OHe⁹⁺ at a bond length of 2, lowest δ state: a moment bootstrap for the energy, and which identities to add

An electron moves around two fixed nuclei on the z axis: A, of charge 8, at z = −1, and B, of charge 2, at z = 1. Its distances are a from A and b from B. E is the lowest level with angular momentum 2 about the z axis. In atomic units, without the constant Coulomb energy between A and B,
  H = −∇²/2 + V, with V = −8/a − 2/b.
A large variational calculation gives E ≈ −4.45368 (computed), and the continuum for this symmetry starts at 0. The task is to prove a lower bound without a basis set.

Use the prolate spheroidal coordinates λ = (a + b)/2 and μ = (a − b)/2, and let p = λ² − μ², so that λ ≥ 1, −1 ≤ μ ≤ 1 and V = 6μ/p − 10λ/p. The lowest state is unique and has no nodes beyond those that its symmetry forces, so it is χ times a function of λ and μ, where χ = (x + iy)². As ∇²χ = 0, ∇²(χf) = χΔf, where Δf = ∇²f + 2∇χ·∇f/χ. Then
  |∇λ|² = (λ² − 1)/p, |∇μ|² = (1 − μ²)/p, ∇λ·∇μ = 0, Δλ = 6λ/p, Δμ = −6μ/p.

Let ψ be the lowest state, ⟨X⟩ the mean of X with weight |ψ|², and g = ∇ ln(ψ/χ). For any function f, ⟨f(H − E)⟩ = 0, which after integrating by parts reads
  ⟨f|g|²/2 + f(V − E) − Δf/4⟩ = 0.
For any vector field Y, integrating by parts gives
  ⟨Y·g + div Y/2⟩ = 0,
where div includes the weight |χ|², so that div(h∇v) = ∇h·∇v + hΔv. Here Y and ∇f must stay bounded near the charges, have no jumps, and grow at most like a power, so that no boundary term is left. The bootstrap keeps a few of these identities, forgets that they come from a wave function, and allows any probability distribution of the configuration and of g that satisfies them. The bound is the lowest energy of any allowed distribution. An identity that this distribution already satisfies can't improve it alone. One that it violates may not either, if other distributions tie with it. To prove a bound, add the identities with multipliers, so that f and Y become sums. Completing the square in g gives
  ⟨f(V − E) − Δf/4 + div Y/2 − |Y|²/(2f)⟩ ≤ 0, provided that f ≥ 0.
So if the function in these brackets is nowhere negative with E₀ in place of E, then (E − E₀)⟨f⟩ ≥ 0, and E ≥ E₀. “Proved” means that this was verified rigorously for all configurations by Bernstein subdivision. Proved bounds are rounded down, and the gaps and their percentages come from the bounds and E as printed. Limits are for ε → 0⁺, and a vanishing probability can still add to a mean that is large there. The distributions are rounded, so they meet even the kept identities only to within about 3% of their terms.

Each round scans a list of 21 simple identities for single additions, taking each f with its matching Y. It also looks for groups, by adding all the identities up to some degree and, if they gain, dropping the least useful in turn. It sets aside additions that gain too little, are numerically doubtful, or would bring more than 6 new identities or 17 in all. Of the rest it keeps the one with the largest estimate of ln(old gap/new gap)/(n + 1), even if another has a better bound. Here n is the number of identities added, and the gap is to the computed E. Any other additions shown are picked afterwards, and only if their bounds are worse and don't nearly tie. The tests on the distributions also come afterwards, and play no part in the choice.

Start with (1) and (2):
  (1) f = 1: ⟨|g|²⟩/2 + 6⟨μ/p⟩ − 10⟨λ/p⟩ − E = 0.
  (2) Y = ∇λ: ⟨∇λ·g⟩ + 3⟨λ/p⟩ = 0.
With f = 1 and Y = 5.34∇λ, E ≥ −14.3 is proved, which leaves a gap of 9.8 to the computed E.
The allowed distribution with the lowest energy is about this one (computed), which no wave function has:
  probability 1 at λ = 1/ε + 1, μ = 0 (far away, in the midplane), with g = −5.34∇λ
  probability 3.6ε at λ = 1, μ = ε − 1 (at A), with g = −5.34∇λ

Round 1. Some of the candidate identities, tested on this distribution with E = −14.3:
  (3) Y = μ∇λ: ⟨μ∇λ·g⟩ + 3⟨λμ/p⟩ = 0.
    Here the left side is 0 − 5.40 ≈ −5.40.
  (4) Y = ∇μ: ⟨∇μ·g⟩ − 3⟨μ/p⟩ = 0.
    Here the left side is 0 + 5.40 ≈ 5.40.
  (5) Y = λμ∇μ: ⟨λμ∇μ·g⟩ + ⟨λ/p⟩/2 − 7⟨λμ²/p⟩/2 = 0.
    Here the left side is 0 + 0.90 − 6.30 ≈ −5.40.
  (6) Y = μ∇μ: ⟨μ∇μ·g⟩ + ⟨1/p⟩/2 − 7⟨μ²/p⟩/2 = 0.
    Here the left side is 0 + 0.90 − 6.30 ≈ −5.40.
Adding identities to those kept so far would give (computed):
  (3): no gain (meaning under about 1% of what is left to gain)
  (4): E ≥ −5.6
  (5): E ≥ −5.5
  (6): E ≥ −5.0
Keep (6). With f = 1 and Y = 3.1∇λ − 3.3μ∇μ, E ≥ −5 is proved, which leaves a gap of 0.55.
The allowed distribution with the lowest energy is about this one (computed), which no wave function has:
  probability 1 at λ = 1.6, μ = −0.6 (1.0 from A), with g = −3.1∇λ − 1.98∇μ

Round 2. Some of the candidate identities, tested on this distribution with E = −5:
  (4) as above.
    Here the left side is −0.576 + 0.818 ≈ 0.242.
  (7) f = μ: ⟨μ|g|²⟩/2 + 3⟨μ/p⟩/2 − 10⟨λμ/p⟩ + 6⟨μ²/p⟩ − E⟨μ⟩ = 0.
    Here the left side is −2.39 − 0.41 + 4.36 + 0.98 − 3.00 ≈ −0.46.
  (3) as above.
    Here the left side is 1.32 − 1.31 ≈ 0.01.
Adding identities to those kept so far would give (computed):
  (4): E ≥ −4.53
  (3) and (7): E ≥ −4.76
Keep (4). With f = 1 and Y = 2.86∇λ + (2.08 − 0.61μ)∇μ, E ≥ −4.528 is proved, which leaves a gap of 0.074.
The allowed distribution with the lowest energy is about this one (computed), which no wave function has:
  probability 0.953 at λ = 1.65, μ = −0.6 (1.1 from A), with g = −2.86∇λ − 2.45∇μ
  probability 0.047 at λ = 1.66, μ = 1 (on the axis, 0.66 from B), with g = −2.86∇λ − 1.47∇μ

Round 3. Some of the candidate identities, tested on this distribution with E = −4.528:
  (8) Y = μ²∇μ: ⟨μ²∇μ·g⟩ + ⟨μ/p⟩ − 4⟨μ³/p⟩ = 0.
    Here the left side is −0.228 − 0.215 + 0.241 ≈ −0.202.
  (9) Y = λ∇μ: ⟨λ∇μ·g⟩ − 3⟨λμ/p⟩ = 0.
    Here the left side is −1.04 + 1.06 ≈ 0.02.
Adding identities to those kept so far would give (computed):
  (8): E ≥ −4.485
  (9): no gain
Keep (8). With f = 1 and Y = 2.84∇λ + (2.21 − 0.555μ − 0.21μ²)∇μ, E ≥ −4.485 is proved, which leaves a gap of 0.031.
The allowed distribution with the lowest energy is about this one (computed), which no wave function has:
  probability 0.875 at λ = 1.66, μ = −0.47 (1.2 from A), with g = −2.84∇λ − 2.42∇μ
  probability 0.11 at λ = 1.66, μ = −1 (on the axis, 0.66 from A), with g = −2.84∇λ − 2.56∇μ
  probability 0.015 at λ = 1.7, μ = 1 (on the axis, 0.70 from B), with g = −2.84∇λ − 1.45∇μ

Round 4. Some of the candidate identities, tested on this distribution with E = −4.485:
  (10) f = μ³: ⟨μ³|g|²⟩/2 − 3⟨μ/p⟩/2 + 6⟨μ³/p⟩ − 10⟨λμ³/p⟩ + 6⟨μ⁴/p⟩ − E⟨μ³⟩ = 0.
    Here the left side is −0.72 + 0.33 − 0.54 + 1.50 + 0.52 − 0.83 ≈ 0.26.
  (11) Y = μ³∇λ: ⟨μ³∇λ·g⟩ + 3⟨λμ³/p⟩ = 0.
    Here the left side is 0.448 − 0.450 ≈ −0.002.
  (12) f = λ: ⟨λ|g|²⟩/2 − 3⟨λ/p⟩/2 − 10⟨λ²/p⟩ + 6⟨λμ/p⟩ − E⟨λ⟩ = 0.
    Here the left side is 6.2 − 1.0 − 11.5 − 2.2 + 7.4 ≈ −1.1.
  (13) Y = λ∇λ: ⟨λ∇λ·g⟩ + 7⟨λ²/p⟩/2 − ⟨1/p⟩/2 = 0.
    Here the left side is −3.45 + 4.01 − 0.21 ≈ 0.35.
  (14) Y = μ²∇λ: ⟨μ²∇λ·g⟩ + 3⟨λμ²/p⟩ = 0.
    Here the left side is −0.735 + 0.732 ≈ −0.003.
  (9) as above.
    Here the left side is −1.08 + 1.08 ≈ 0.00.
  (3) as above.
    Here the left side is 1.08 − 1.08 ≈ 0.00.
Adding identities to those kept so far would give (computed):
  (10) and (11): E ≥ −4.477
  (12) and (13): no gain
  (14): no gain
  (9): no gain
  (3): no gain
Keep (10) and (11). Leaving one of them out would give, for example (computed):
  (11) alone: no gain
  (10) alone: E ≥ −4.483
With f = 1 + 0.04μ³ and Y = (2.84 + 0.1μ³)∇λ + (2.26 − 0.49μ − 0.22μ²)∇μ, E ≥ −4.478 is proved, which leaves a gap of 0.024.
The allowed distribution with the lowest energy is about this one (computed), which no wave function has:
  probability 0.526 at λ = 1.66, μ = −0.74 (0.92 from A), with g = −2.85∇λ − 2.54∇μ
  probability 0.47 at λ = 1.66, μ = −0.26 (1.4 from A), with g = −2.84∇λ − 2.37∇μ
  probability 0.004 at λ = 1.7, μ = 1 (on the axis, 0.70 from B), with g = −2.83∇λ − 1.49∇μ

Round 5. Some of the candidate identities, tested on this distribution with E = −4.478:
  (9) as above.
    Here the left side is −1.10 + 1.09 ≈ −0.01.
  (7) as above.
    Here the left side is −1.94 − 0.33 + 3.65 + 0.87 − 2.27 ≈ −0.02.
  (3) as above.
    Here the left side is 1.10 − 1.09 ≈ 0.01.
  (12) as above.
    Here the left side is 6.2 − 1.0 − 11.4 − 2.2 + 7.4 ≈ −1.0.
  (13) as above.
    Here the left side is −3.45 + 4.01 − 0.21 ≈ 0.35.
Adding identities to those kept so far would give (computed):
  (9): no gain
  (3) and (7): no gain
  (9), (12) and (13): E ≥ −4.4700
  (3): no gain
Keep (9), (12) and (13). Leaving one of them out would give, for example (computed):
  (9) and (12) alone: no gain
  (12) and (13) alone: E ≥ −4.4761
With f = 1 + 0.388λ + 0.075μ³ and Y = (2.927 + 1.16λ + 0.17μ³)∇λ + (2.04 + λ − 0.853μ − 0.41μ²)∇μ, E ≥ −4.4703 is proved, which leaves a gap of 0.017.
The allowed distribution with the lowest energy is about this one (computed), which no wave function has:
  probability 0.537 at λ = 1.6, μ = −0.71 (0.89 from A), with g = −2.96∇λ − 2.53∇μ
  probability 0.42 at λ = 1.63, μ = −0.22 (1.4 from A), with g = −2.95∇λ − 2.35∇μ
  probability 0.032 at λ = 2.1, μ = −1 (on the axis, 1.1 from A), with g = −2.98∇λ − 2.63∇μ
  probability 0.011 at λ = 2.6, μ = 1 (on the axis, 1.6 from B), with g = −2.93∇λ − 1.62∇μ
  probability 0.11ε at λ = 1/ε + 1, μ = 0 (far away, in the midplane), with g = −2.99∇λ − 2.58∇μ

Round 6. Some of the candidate identities, tested on this distribution with E = −4.4703:
  (15) f = λ²: ⟨λ²|g|²⟩/2 + ⟨1/p⟩/2 − 7⟨λ²/p⟩/2 − 10⟨λ³/p⟩ + 6⟨λ²μ/p⟩ − E⟨λ²⟩ = 0.
    Here the left side tends to +∞.
  (16) Y = λμ∇λ: ⟨λμ∇λ·g⟩ + 7⟨λ²μ/p⟩/2 − ⟨μ/p⟩/2 = 0.
    Here the left side is 1.77 − 2.09 + 0.11 ≈ −0.21.
  (17) Y = λ²∇λ: ⟨λ²∇λ·g⟩ + 4⟨λ³/p⟩ − ⟨λ/p⟩ = 0.
    Here the left side tends to −∞.
  (5) as above.
    Here the left side is 0.501 + 0.353 − 0.868 ≈ −0.014.
  (7) as above.
    Here the left side is −2.01 − 0.34 + 3.69 + 0.90 − 2.21 ≈ 0.03.
  (3) as above.
    Here the left side is 1.09 − 1.11 ≈ −0.02.
Adding identities to those kept so far would give (computed):
  (16): no gain
  (15) and (17): E ≥ −4.4559
  (5): E ≥ −4.4690
  (3) and (7): E ≥ −4.4692
  (3): E ≥ −4.4694
Keep (15) and (17). Leaving one of them out would give, for example (computed):
  (15) alone: E ≥ −4.4564
With f = 1 − 0.012λ + 0.0037λ² + 0.0363μ³ and Y = (2.67528 + 0.1λ − 0.011λ² + 0.11μ³)∇λ + (2.241 − 0.005λ − 0.4862μ − 0.22μ²)∇μ, E ≥ −4.4561 is proved, which leaves a gap of 0.0024.
The allowed distribution with the lowest energy is about this one (computed), which no wave function has:
  probability 0.421 at λ = 1.57, μ = −0.26 (1.3 from A), with g = −2.83∇λ − 2.37∇μ
  probability 0.33 at λ = 2.34, μ = −0.71 (1.6 from A), with g = −2.87∇λ − 2.52∇μ
  probability 0.24 at λ = 1.37, μ = −0.75 (0.62 from A), with g = −2.82∇λ − 2.54∇μ
  probability 0.009 at λ = 2.3, μ = 1 (on the axis, 1.3 from B), with g = −2.88∇λ − 1.48∇μ
  probability 0.0057ε² at λ = 1/ε + 1, μ = 1 (far away, on the axis, on the side of B), with g = 2.97∇λ

Round 7. Some of the candidate identities, tested on this distribution with E = −4.4561:
  (7) as above.
    Here the left side is −1.96 − 0.34 + 3.65 + 0.90 − 2.29 ≈ −0.04.
  (3) as above.
    Here the left side is 1.11 − 1.09 ≈ 0.02.
  (5) as above.
    Here the left side is 0.505 + 0.343 − 0.849 ≈ −0.001.
  (18) f = μ²: ⟨μ²|g|²⟩/2 − ⟨1/p⟩/2 + 7⟨μ²/p⟩/2 − 10⟨λμ²/p⟩ + 6⟨μ³/p⟩ − E⟨μ²⟩ = 0.
    Here the left side is 1.31 − 0.21 + 0.53 − 2.42 − 0.61 + 1.51 ≈ 0.11.
  (14) as above.
    Here the left side is −0.759 + 0.727 ≈ −0.032.
Adding identities to those kept so far would give (computed):
  (3) and (7): E ≥ −4.45557
  (5): no gain
  (3): E ≥ −4.45587
  (3), (7), (14) and (18): E ≥ −4.45496
Keep (3), (7), (14) and (18). Leaving one of them out would give, for example (computed):
  (3), (7) and (14) alone: E ≥ −4.45548
  (3), (7) and (18) alone: E ≥ −4.45549
With f = 1 + 0.0077λ − 0.106μ + 0.0041λ² − 0.102μ² + 0.0115μ³ and Y = (2.67358 + 0.168λ − 0.3μ − 0.012λ² − 0.3μ² + 0.034μ³)∇λ + (2.2013 + 0.038λ − 0.8128μ − 0.4126μ²)∇μ, E ≥ −4.455 is proved, which leaves a gap of 0.0013.
One more round was tried, but did not end in a better proved bound.

With 16 identities, the gap is 0.013% of the first one, and 0.030% of the binding energy.